Two-electron density-matrix bounds for cyclotrisilane (Si₃H₆), (6e, 6o)

The model geometry is D3h, with these bond lengths in Å: Si1–Si2, Si1–Si3, Si2–Si3 2.34; Si1–H1, Si1–H2, Si2–H3, Si2–H4, Si3–H5, Si3–H6 1.47. Angle: H1–Si1–Si2 122°. Dihedral: Si3–Si1–Si2–H3 about −111°. H is the Coulomb Hamiltonian of 6 electrons in the 6 natural orbitals of a ¹A₁ CASSCF/cc-pVDZ solution, with 21 inner orbitals (9 a₁, 2 a₂, 4 b₁, 6 b₂) kept full. This finite model is defined by its integrals in double precision, and its lower bounds say nothing about the continuum.

Orbitals (C2v labels; main atomic weights):
1 (a₁): σ(Si–Si); Si 3p 62%, Si 3s 36%
2 (a₁): σ(Si2–Si3); Si2/Si3 3p 76%, Si1 3s 9%
3 (b₂): σ(Si1–Si2, Si1–Si3); Si1 3p 49%, Si2/Si3 3p 35%
4 (b₂): σ*(Si–Si); Si 3p 93%
5 (a₁): σ*(Si1–Si2, Si1–Si3); Si2/Si3 3p 29%, Si1 3s 29%, Si2/Si3 3s 15%
6 (b₂): σ*(Si2–Si3); Si2/Si3 3s 43%, Si2/Si3 3p 28%

The determinant Φ with occupations |222000⟩ lies at −870.2271 hartree. E is H's lowest singlet eigenvalue, in millihartree (mEh) from there, and −E will be called the correlation energy. How closely does each positivity condition bound E, and what does it forbid?

Energy bounds are rounded outwards (lower ones down, upper ones up). The gaps and percentages that follow come from the printed numbers, and are rounded down where marked ≥.

⟨H⟩ is linear in the one- and two-electron density matrices (the moments), so its minimum under conditions that every state obeys is a lower bound, here certified in interval arithmetic. The minimizing moments are called the optimum. With annihilators a, occupations n = a†a and their total N, ⟨B†B⟩ ≥ 0 for any linear combination B of monomials aa (D), a†a† (Q) or a†a (G). For aaa (T1) or a†aa (T2), the three-electron terms cancel in ⟨B†B + BB†⟩ ≥ 0. The moments are spin-invariant, and obey the sum rules ⟨X(N − 6)⟩ = ⟨XS_z⟩ = 0 for X = 1 or a†a. So the 6 electrons form 6 singlet and 9 triplet pairs, as do the 6 holes. The 201 distinct moments fill blocks of these sizes.
operators | A₁ | B₂
D, Q, spin 0 | 12 | 9
D, Q, spin 1 | 6 | 9
G, spin 0 | 18 | 18
G, spin 1 | 18 | 18
T1, spin 1/2 | 35 | 35
T1, spin 3/2 | 10 | 10
T2, spin 1/2 | 108 | 108
T2, spin 3/2 | 45 | 45

H couples Φ by V = 61 mEh to a function with occupations |211110⟩ that lies Δ = 912 above it, so those two alone reach about Δ/2 − √(V² + Δ²/4) = −4.1. Full CI (92 ¹A₁ functions) gives a state Ψ with the leading weights |222000⟩ 0.964, |211110⟩ 0.0053, |121011⟩ 0.0029, |202101⟩ 0.0026, |220101⟩ 0.0026, |121110⟩ 0.0025 and occupations 1.985, 1.971, 1.971, 0.026, 0.024, 0.024. Ψ proves E ≤ −35.5444 and is numerically exact, so a lower bound's gap to that is its own slack. Among cheaper upper bounds, CISD (30 functions) gives −34.75, CISDT (62 functions) gives −34.81 and CISDTQ (87 functions) gives −35.5400.

In the ladder, Pauli caps each spin orbital at one electron. An eigenvalue is the least value of a condition's mean square over B with coefficients of norm 1, and the last column has those below −10⁻⁵ of the next two conditions, at each optimum.
conditions | E ≥ | gap | gap over −E | seconds | eigenvalues
D | −1002 | 966.4556 | 2719% | 0.01 | Q −1.0, G −2.3
D+Pauli | −859 | 823.4556 | 2317% | 0.01 | Q −0.85, G −2.0
DQ | −110.6 | 75.0556 | 211% | 0.02 | G −0.22, T1 −0.094
DG | −38.27 | 2.7256 | 7.7% | 0.03 | Q −0.022, T1 −0.016
DQG | −37.034 | 1.4896 | 4.2% | 0.04 | T1 −0.0023, T2 −0.0043
DQG+T1 | −35.994 | 0.4496 | 1.3% | 0.08 | T2 −0.0010
DQG+T2 | −35.5944 | 0.0500 | 0.14% | 0.3 | –
DQG+T1+T2 | −35.5944 | 0.0500 | 0.14% | 0.4 | –

D alone lets orbital 1 [σ(Si–Si)] hold 2.75 electrons, and Pauli closes 15% of the D gap.

The D+Pauli optimum violates Q, for example on orbitals 1 [σ(Si–Si)] and 2 [σ(Si2–Si3)]. Take B₁ = a†₁↑a†₂↓ and B₂ = a†₂↑a†₂↓.
rounded mean of | Ψ | D+Pauli
B₁†B₁ = (1−n₁↑)(1−n₂↓) = 1 − n₁↑ − n₂↓ + n₁↑n₂↓ | 0.003 | 0.045
B₂†B₂ = (1−n₂↑)(1−n₂↓) = 1 − n₂↑ − n₂↓ + n₂↑n₂↓ | 0.009 | −0.081
B₁†B₂ = −(1 − n₂↓)a†₂↑a₁↑ | −0.002 | 0.487
The last column's −0.081 for B₂ is already impossible, and the cross term makes it worse. For B = B₁ − B₂, ⟨B†B⟩ = 0.045 − 0.081 − 2×0.487 = −1.010, against 0.016 in Ψ. In all, Q closes 91% of the D+Pauli gap. Imposing this 2×2 block alone gives E ≥ −820, or 5.2% of the gain from Q. All of Q on these 2 orbitals gives E ≥ −740, or 16% of that gain.

The DQ optimum violates G, for example on orbitals 1 [σ(Si–Si)], 2 [σ(Si2–Si3)], 3 [σ(Si1–Si2, Si1–Si3)], 4 [σ*(Si–Si)], 5 [σ*(Si1–Si2, Si1–Si3)] and 6 [σ*(Si2–Si3)]. Take B₁ = a†₅↑a₃↑, B₂ = a†₆↑a₂↑ and B₃ = a†₁↑a₄↑.
rounded mean of | Ψ | DQ
B₁†B₁ = n₃↑(1−n₅↑) = n₃↑ − n₃↑n₅↑ | 0.979 | 0.965
B₂†B₂ = n₂↑(1−n₆↑) = n₂↑ − n₂↑n₆↑ | 0.979 | 0.965
B₃†B₃ = (1−n₁↑)n₄↑ = n₄↑ − n₁↑n₄↑ | 0.001 | 0.035
B₁†B₂ = a†₃↑a₅↑a†₆↑a₂↑ = −a†₃↑a†₆↑a₅↑a₂↑ | −0.002 | 0.000
B₁†B₃ = a†₃↑a₅↑a†₁↑a₄↑ = a†₁↑a†₃↑a₅↑a₄↑ | −0.013 | −0.184
B₂†B₃ = a†₂↑a₆↑a†₁↑a₄↑ = a†₁↑a†₂↑a₆↑a₄↑ | −0.013 | −0.184
For B = B₁ + B₂ + 4B₃, the last column gives ⟨B†B⟩ = 0.965 + 0.965 + 16×0.035 + 2×0.000 − 8×0.184 − 8×0.184 = −0.454, against 1.762 in Ψ. In all, G closes 98% of the DQ gap. Imposing this 3×3 block alone gives E ≥ −106.7, or 5.3% of the gain from G.

The DG optimum violates Q, for example on orbitals 2 [σ(Si2–Si3)], 3 [σ(Si1–Si2, Si1–Si3)] and 4 [σ*(Si–Si)]. Take B₁ = a†₄↑a†₄↓, B₂ = a†₃↑a†₃↓ and B₃ = a†₂↑a†₂↓.
rounded mean of | Ψ | DG
B₁†B₁ = (1−n₄↑)(1−n₄↓) = 1 − n₄↑ − n₄↓ + n₄↑n₄↓ | 0.979 | 0.980
B₂†B₂ = (1−n₃↑)(1−n₃↓) = 1 − n₃↑ − n₃↓ + n₃↑n₃↓ | 0.009 | 0.008
B₃†B₃ = (1−n₂↑)(1−n₂↓) = 1 − n₂↑ − n₂↓ + n₂↑n₂↓ | 0.009 | 0.008
B₁†B₂ = a₄↓a₄↑a†₃↑a†₃↓ = a†₃↑a†₃↓a₄↓a₄↑ | −0.049 | −0.067
B₁†B₃ = a₄↓a₄↑a†₂↑a†₂↓ = a†₂↑a†₂↓a₄↓a₄↑ | −0.049 | −0.067
B₂†B₃ = a₃↓a₃↑a†₂↑a†₂↓ = a†₂↑a†₂↓a₃↓a₃↑ | 0.003 | −0.006
For B = B₁ + 5B₂ + 5B₃, the last column gives ⟨B†B⟩ = 0.980 + 25×0.008 + 25×0.008 − 10×0.067 − 10×0.067 − 50×0.006 = −0.260, against 0.599 in Ψ. In all, Q closes 45% of the DG gap. Imposing this 3×3 block alone gives E ≥ −38.17, or 8.1% of the gain from Q. All of Q on these 3 orbitals gives E ≥ −38.17, or 8.1% of that gain.

The DQG optimum violates T1, for example on orbitals 1 [σ(Si–Si)], 2 [σ(Si2–Si3)], 3 [σ(Si1–Si2, Si1–Si3)], 4 [σ*(Si–Si)], 5 [σ*(Si1–Si2, Si1–Si3)] and 6 [σ*(Si2–Si3)]. Take B₁ = a₄↑a₁↓a₁↑, B₂ = a₅↑a₃↑a₁↓ and B₃ = a₆↑a₂↑a₁↓ (braces are anticommutators).
rounded mean of | Ψ | DQG
{B₁†, B₁} = n₁↑n₁↓n₄↑ + (1−n₁↑)(1−n₁↓)(1−n₄↑) = 1 − n₁↑ − n₁↓ − n₄↑ + n₁↑n₁↓ + n₁↑n₄↑ + n₁↓n₄↑ | 0.01205 | 0.01552
{B₂†, B₂} = n₁↓n₃↑n₅↑ + (1−n₁↓)(1−n₃↑)(1−n₅↑) | 0.00652 | 0.00513
{B₃†, B₃} = n₁↓n₂↑n₆↑ + (1−n₁↓)(1−n₂↑)(1−n₆↑) | 0.00652 | 0.00513
{B₁†, B₂} = −[n₁↓ + (1−n₁↓)]a†₁↑a†₄↑a₅↑a₃↑ = −a†₁↑a†₄↑a₅↑a₃↑ | −0.00429 | −0.00459
{B₁†, B₃} = −[n₁↓ + (1−n₁↓)]a†₁↑a†₄↑a₆↑a₂↑ = −a†₁↑a†₄↑a₆↑a₂↑ | −0.00429 | −0.00459
{B₂†, B₃} = [n₁↓ + (1−n₁↓)]a†₃↑a†₅↑a₆↑a₂↑ = a†₃↑a†₅↑a₆↑a₂↑ | −0.00314 | −0.00308
For B = B₁ + 2B₂ + 2B₃, the last column gives ⟨B†B + BB†⟩ = 0.01552 + 4×0.00513 + 4×0.00513 − 4×0.00459 − 4×0.00459 − 8×0.00308 = −0.00480, against 0.00477 in Ψ. In all, T1 closes 70% of the DQG gap. Imposing this 3×3 block alone gives E ≥ −36.983, or 4.9% of the gain from T1.

The DQG optimum violates T2, for example on orbitals 1 [σ(Si–Si)], 2 [σ(Si2–Si3)], 3 [σ(Si1–Si2, Si1–Si3)], 4 [σ*(Si–Si)], 5 [σ*(Si1–Si2, Si1–Si3)] and 6 [σ*(Si2–Si3)]. Take B₁ = a†₁↓a₅↑a₃↑, B₂ = a†₁↓a₆↑a₂↑ and B₃ = a†₁↓a₄↑a₁↑.
rounded mean of | Ψ | DQG
{B₁†, B₁} = (1−n₁↓)n₃↑n₅↑ + n₁↓(1−n₃↑)(1−n₅↑) = n₁↓ − n₁↓n₃↑ − n₁↓n₅↑ + n₃↑n₅↑ | 0.0094 | 0.0106
{B₂†, B₂} = (1−n₁↓)n₂↑n₆↑ + n₁↓(1−n₂↑)(1−n₆↑) | 0.0094 | 0.0106
{B₃†, B₃} = n₁↑(1−n₁↓)n₄↑ + (1−n₁↑)n₁↓(1−n₄↑) | 0.0063 | 0.0045
{B₁†, B₂} = [(1−n₁↓) + n₁↓]a†₃↑a†₅↑a₆↑a₂↑ = a†₃↑a†₅↑a₆↑a₂↑ | −0.0031 | −0.0031
{B₁†, B₃} = [(1−n₁↓) + n₁↓]a†₃↑a†₅↑a₄↑a₁↑ = a†₃↑a†₅↑a₄↑a₁↑ | 0.0043 | 0.0046
{B₂†, B₃} = [(1−n₁↓) + n₁↓]a†₂↑a†₆↑a₄↑a₁↑ = a†₂↑a†₆↑a₄↑a₁↑ | 0.0043 | 0.0046
For B = B₁ + B₂ − 2B₃, the last column gives ⟨B†B + BB†⟩ = 0.0106 + 0.0106 + 4×0.0045 − 2×0.0031 − 4×0.0046 − 4×0.0046 = −0.0038, against 0.0034 in Ψ. In all, T2 closes 97% of the DQG gap. Imposing this 3×3 block alone gives E ≥ −36.985, or 3.4% of the gain from T2.

T2 closes 89% of the DQG+T1 gap. Its eigenvalue −0.0010 at that optimum belongs to B = 0.26 a†₄↑a₆↑a₂↑ + 0.26 a†₄↑a₅↑a₃↑ + 0.22 a†₁↓a₂↓a₂↑ + 0.22 a†₁↓a₃↓a₃↑ − 0.20 n₅↑a₂↑ + …

The optima's moments, here and above, are uncertified. In this selection, n with no arrow counts both spins, and S is an orbital's spin.
rounded mean of | Ψ | DQG+T1+T2 | DQG+T1 | DQG | DQ
n₁ | 1.985 | 1.985 | 1.985 | 1.984 | 1.930
n₂, n₃ | 1.971 | 1.971 | 1.970 | 1.970 | 1.930
n₄ | 0.026 | 0.026 | 0.027 | 0.029 | 0.070
n₅, n₆ | 0.024 | 0.024 | 0.024 | 0.024 | 0.070
a†₄↑a†₄↓a₂↓a₂↑ | −0.049 | −0.049 | −0.051 | −0.059 | −0.122
a†₆↑a†₆↓a₂↓a₂↑ | −0.048 | −0.048 | −0.048 | −0.046 | −0.020
a†₅↑a†₅↓a₂↓a₂↑ | −0.032 | −0.032 | −0.033 | −0.042 | −0.071
S₄·S₅ | −0.005 | −0.005 | −0.005 | −0.005 | 0.001

So −35.5944 ≤ E ≤ −35.5444. CISD provably holds at least 34.75/37.034 ≥ 93.8% of the correlation energy by DQG, and 34.75/35.5944 ≥ 97.6% by DQG+T1+T2.